A ladder of bounds on the lowest ¹A₁g, ³T₁u and ¹T₁u levels of BeH₆⁸⁺ (centred octahedron, R = 1 bohr)

Two electrons move in the continuum around fixed nuclei: H(1) and H(2) are the poles of a regular octahedron and H(3), H(4), H(5) and H(6) go round its equator, all at a distance R from Be at its centre, where R = 1. In atomic units Ĥ = h₁ + h₂ + 1/r₁₂, with h = −∇²/2 − 4/r_Be − 1/r_H(1) − 1/r_H(2) − 1/r_H(3) − 1/r_H(4) − 1/r_H(5) − 1/r_H(6). Energies omit the nuclear repulsion, 6·4/1 + 12·1/1.4142 + 3·1/2 ≈ 33.985. The point group is Oh, with Be at (0, 0, 0) and H(1) at (0, 1.00, 0) and the others placed by symmetry. In each of the sectors ¹A₁g (totally symmetric), ³T₁u (transforming like z) and ¹T₁u, the levels are E₀ ≤ E₁ ≤ …, with each multiplet counted once. Enclose E₀.

Bounds are rounded outwards (lower ones and ρ down, upper ones up). Percentage gaps come from the printed numbers.

The simplest bound unites the centres. With the hydrogen-like g_A = −∇²/2 − 10/r_A, h = (2/5)g_Be + (1/10)g_H(1) + (1/10)g_H(2) + (1/10)g_H(3) + (1/10)g_H(4) + (1/10)g_H(5) + (1/10)g_H(6), so dropping the repulsion and filling each g's shells gives at least −100 for singlets (1s²) and −62.5 for triplets (1s 2s). The states of h below −2.2 are counted by the eigenvalues above 1 of its Birman–Schwinger kernel. Expanding that in 1995 Sturmians, with a bound on the rest, shows that eigenvalue number 31 is at most 0.966, so there are only 30: 4×a₁g + 4×t₁u + 2×eg + 2×t₂g + t₂u + a₂u. Gaussian orbitals |i⟩ approximate those, and eg + t₂g + t₁u + 2×a₁g more allow for correlation. Bounds on their residuals prove h ≥ Σ eᵢ|i⟩⟨i| − 2.2(1 − P), where P projects on all 40. These are the main ones used below, with their radius about the centre of charge, their mean inverse distance from each kind of centre (which shows where they sit) and their e:

orbital | √⟨r²⟩ | ⟨1/r_Be⟩ | ⟨1/r_H(1)⟩ | e
1a₁g | 0.429 | 4.01 | 1.00 | −13.996
1t₁u | 0.975 | 1.30 | 0.95 | −7.385
2a₁g | 1.15 | 1.51 | 0.89 | −6.888
2t₁u | 1.9 | 0.80 | 0.62 | −3.982
3a₁g | 2.1 | 0.79 | 0.55 | −3.696
3t₁u | 1.9 | 0.63 | 0.64 | −3.188
4t₁u | 3.1 | 0.50 | 0.41 | −2.453
4a₁g | 3.4 | 0.49 | 0.37 | −2.295

¹A₁g has 6·7/2 (a₁g⊗a₁g) + 5·6/2 (t₁u⊗t₁u) + 3·4/2 (eg⊗eg) + 3·4/2 (t₂g⊗t₂g) + 1·2/2 (t₂u⊗t₂u) + 1·2/2 (a₂u⊗a₂u) = 50 configurations. ³T₁u has 6·5 (a₁g⊗t₁u) + 5·3 (t₁u⊗eg) + 5·3 (t₁u⊗t₂g) + 3·1 (eg⊗t₂u) + 3·1 (t₂g⊗t₂u) + 3·1 (t₂g⊗a₂u) = 69 configurations. ¹T₁u has 6·5 (a₁g⊗t₁u) + 5·3 (t₁u⊗eg) + 5·3 (t₁u⊗t₂g) + 3·1 (eg⊗t₂u) + 3·1 (t₂g⊗t₂u) + 3·1 (t₂g⊗a₂u) = 69 configurations. Without repulsion a configuration has its bare energy, the sum of its e. A state with an electron outside P is only known to lie above −13.996 − 2.2 = −16.196, a ceiling on every bound from these orbitals. Bazley's projection restores part of the repulsion: by Cauchy–Schwarz, 1/r₁₂ is at least the operator that is (Q r₁₂ Q)⁻¹ on a set Q of configurations and 0 elsewhere, so that replacement lowers every level.

Alone in Q, a configuration is lifted by 1/⟨r₁₂⟩, which is less than its true ⟨1/r₁₂⟩, while the others stay at their bare energies. The lowest few are:

sector | configuration | bare | ⟨r₁₂⟩ | bare + 1/⟨r₁₂⟩ | ⟨1/r₁₂⟩
¹A₁g | (1a₁g)² | −13.996 − 13.996 = −27.992 | 0.5429 | −26.15 | 2.51
¹A₁g | 1a₁g 2a₁g | −13.996 − 6.888 = −20.884 | 1.122 | −19.99 | 1.34
¹A₁g | 1a₁g 3a₁g | −13.996 − 3.696 = −17.692 | 2.046 | −17.20 | 0.712
¹A₁g | 1a₁g 4a₁g | −13.996 − 2.295 = −16.291 | 3.269 | −15.99 | 0.449
³T₁u | 1a₁g 1t₁u | −13.996 − 7.385 = −21.381 | 1.041 | −20.42 | 1.12
³T₁u | 1a₁g 2t₁u | −13.996 − 3.982 = −17.978 | 1.784 | −17.42 | 0.716
³T₁u | 1a₁g 3t₁u | −13.996 − 3.188 = −17.184 | 1.822 | −16.64 | 0.625
³T₁u | 1a₁g 4t₁u | −13.996 − 2.453 = −16.449 | 2.940 | −16.11 | 0.458
¹T₁u | 1a₁g 1t₁u | −13.996 − 7.385 = −21.381 | 0.9365 | −20.31 | 1.37
¹T₁u | 1a₁g 2t₁u | −13.996 − 3.982 = −17.978 | 1.761 | −17.41 | 0.820
¹T₁u | 1a₁g 3t₁u | −13.996 − 3.188 = −17.184 | 1.821 | −16.63 | 0.629
¹T₁u | 1a₁g 4t₁u | −13.996 − 2.453 = −16.449 | 2.931 | −16.11 | 0.506

With Q made of all configurations of the lowest orbitals (72 s in all), each sector's first two levels are bounded as follows:

orbitals | size of Q in ¹A₁g | E₀ ≥ | E₁ ≥ | size of Q in ³T₁u | E₀ ≥ | E₁ ≥ | size of Q in ¹T₁u | E₀ ≥ | E₁ ≥
1 | 1 | −26.151 | −20.884 | 0 | −21.381 | −17.978 | 0 | −21.381 | −17.978
4 | 2 | −26.129 | −20.884 | 1 | −20.421 | −17.978 | 1 | −20.314 | −17.978
5 | 4 | −26.033 | −19.893 | 2 | −20.406 | −17.978 | 2 | −20.314 | −17.978
7 | 5 | −26.033 | −19.892 | 3 | −20.403 | −17.978 | 3 | −20.305 | −17.978
13 | 8 | −26.021 | −19.890 | 8 | −20.364 | −17.389 | 8 | −20.246 | −17.361
20 | 15 | −25.999 | −19.839 | 17 | −20.362 | −17.386 | 17 | −20.245 | −17.360
30 | 28 | −25.983 | −19.821 | 38 | −20.351 | −17.356 | 38 | −20.225 | −17.324
35 | 34 | −25.979 | −19.820 | 49 | −20.347 | −17.353 | 49 | −20.212 | −17.317
40 | 50 | −25.822 | −19.699 | 69 | −20.316 | −17.318 | 69 | −20.164 | −17.266

For a normalized ψ of K symmetrized correlated Gaussians, λ = ⟨Ĥ⟩ is an upper bound and r = (Ĥ − λ)ψ is the residual. If λ < ρ ≤ E₁, then (Ĥ − E₀)(Ĥ − ρ) ≥ 0, which gives Temple's E₀ ≥ λ − ‖r‖²/(ρ − λ). Even with half its kinetic energy, h is certified to stay above −25. So with T the electrons' kinetic energy and any s > 0, Ĥ + c ≥ (T + s)/2 for c = 50 + s/2. Dividing the product by Ĥ + c discounts the residual's short wavelengths, and gives the weighted bound E₀ ≥ λ − μ(ρ + c)/(ρ − λ) for a certified μ ≥ 2⟨r|(T + s)⁻¹|r⟩. Both norms are rounded up far enough to cover the rounding of λ.

¹A₁g has ρ = −19.699, s = 10 and c = 55:

K | λ | ‖r‖² | μ | Temple's bound | weighted bound | seconds
1 | −24.234 | 137 | 2.51 | −54.5 | −43.773 | 0.5
2 | −25.297 | 120 | 0.705 | −46.8 | −29.743 | 0.8
4 | −25.539 | 82.2 | 0.197 | −39.7 | −26.730 | 2.1
8 | −25.615 | 37.5 | 0.0327 | −31.96 | −25.811 | 5.7
16 | −25.6270 | 16.9 | 0.00387 | −28.48 | −25.6501 | 18
32 | −25.62834 | 5.51 | 0.000308 | −26.558 | −25.63018 | 67

In the last row ρ − λ = 5.92934, so the weighted bound subtracts 0.000308·35.301/5.92934 ≤ 0.00184.

³T₁u has ρ = −17.318, s = 10 and c = 55:

K | λ | ‖r‖² | μ | Temple's bound | weighted bound | seconds
1 | −19.092 | 71.6 | 1.81 | −59.5 | −57.539 | 0.2
2 | −20.000 | 71.4 | 0.534 | −46.7 | −27.503 | 0.4
4 | −20.183 | 50.3 | 0.174 | −37.8 | −22.472 | 0.9
8 | −20.272 | 23.4 | 0.0384 | −28.20 | −20.762 | 2.6
16 | −20.2886 | 13.8 | 0.00756 | −24.94 | −20.3845 | 7.6
32 | −20.2916 | 5.06 | 0.000892 | −22.00 | −20.3030 | 24
64 | −20.29200 | 2.27 | 9.35×10⁻⁵ | −21.056 | −20.29319 | 93

In the last row ρ − λ = 2.97400, so the weighted bound subtracts 9.35×10⁻⁵·37.682/2.97400 ≤ 0.00119.

¹T₁u has ρ = −17.266, s = 10 and c = 55:

K | λ | ‖r‖² | μ | Temple's bound | weighted bound | seconds
1 | −18.879 | 76.2 | 1.88 | −66.2 | −62.860 | 0.2
2 | −19.809 | 74.4 | 0.547 | −49.1 | −27.926 | 0.4
4 | −20.002 | 52.2 | 0.166 | −39.1 | −22.292 | 0.9
8 | −20.079 | 28.9 | 0.0474 | −30.4 | −20.715 | 2.6
16 | −20.098 | 13.8 | 0.0101 | −24.98 | −20.233 | 7.0
32 | −20.1027 | 5.60 | 0.00123 | −22.08 | −20.1191 | 25
64 | −20.10324 | 2.83 | 0.000125 | −21.101 | −20.10491 | 87

In the last row ρ − λ = 2.83724, so the weighted bound subtracts 0.000125·37.734/2.83724 ≤ 0.00167.

Here are the lower bounds together. In brackets is each one's gap to the best upper bound, relative to the ionization energy (the ion's ground energy, from a separate trial function, less this level's upper bound: −13.995 + 25.628 = 11.633 for ¹A₁g, −13.995 + 20.292 = 6.297 for ³T₁u, −13.995 + 20.103 = 6.108 for ¹T₁u).

method | ¹A₁g | ³T₁u | ¹T₁u
united centres | −100 (639%) | −62.5 (670%) | −100 (1308%)
bare | −27.992 (20%) | −21.381 (17%) | −21.381 (21%)
Bazley, one configuration | −26.151 (4.5%) | −20.421 (2.0%) | −20.314 (3.5%)
Bazley, 40 orbitals | −25.822 (1.7%) | −20.316 (0.38%) | −20.164 (0.99%)
Temple | −26.558 (8.0%) | −21.056 (12%) | −21.101 (16%)
weighted | −25.63018 (0.016%) | −20.29319 (0.019%) | −20.10491 (0.027%)
E₀ ∈ | [−25.63018, −25.62834] | [−20.29319, −20.29200] | [−20.10491, −20.10324]

³T₁u − ¹A₁g is in [5.33515, 5.33818], and the first row whose bound on ³T₁u proves that order is "bare". ¹T₁u − ¹A₁g is in [5.52343, 5.52694], and the first row whose bound on ¹T₁u proves that order is "bare". Adding at least 33.985 for the centres puts ¹A₁g above 8.354, at least 21.951 above separated ground-state Be²⁺ + H⁺ + H⁺ + H⁺ + H⁺ + H⁺ + H⁺ (at most −(4 − 5/16)² ≤ −13.597, by a screened 1s² trial function). Adding at least 33.985 for the centres puts ³T₁u above 13.691, at least 22.191 above separated ground-state Be³⁺ + H + H⁺ + H⁺ + H⁺ + H⁺ + H⁺ (−8 − 1/2 = −8.5). The lowest triplet is ³T₁u, as the same methods give ³A₁g ≥ −19.938, ³Eg ≥ −18.368, ³T₂g ≥ −17.806 and at least −16.492 in every other sector. The last trial functions have these means, which are not bounds (Σ runs over the electrons, and equivalent centres are averaged):

state | kinetic energy | r₁₂ | 1/r₁₂ | Σ1/r_Be | Σ1/r_H(1)
¹A₁g | 13.848 | 0.608 | 2.215 | 7.425 | 1.998
³T₁u | 10.908 | 1.10 | 1.053 | 5.163 | 1.934
¹T₁u | 10.970 | 1.04 | 1.192 | 5.182 | 1.923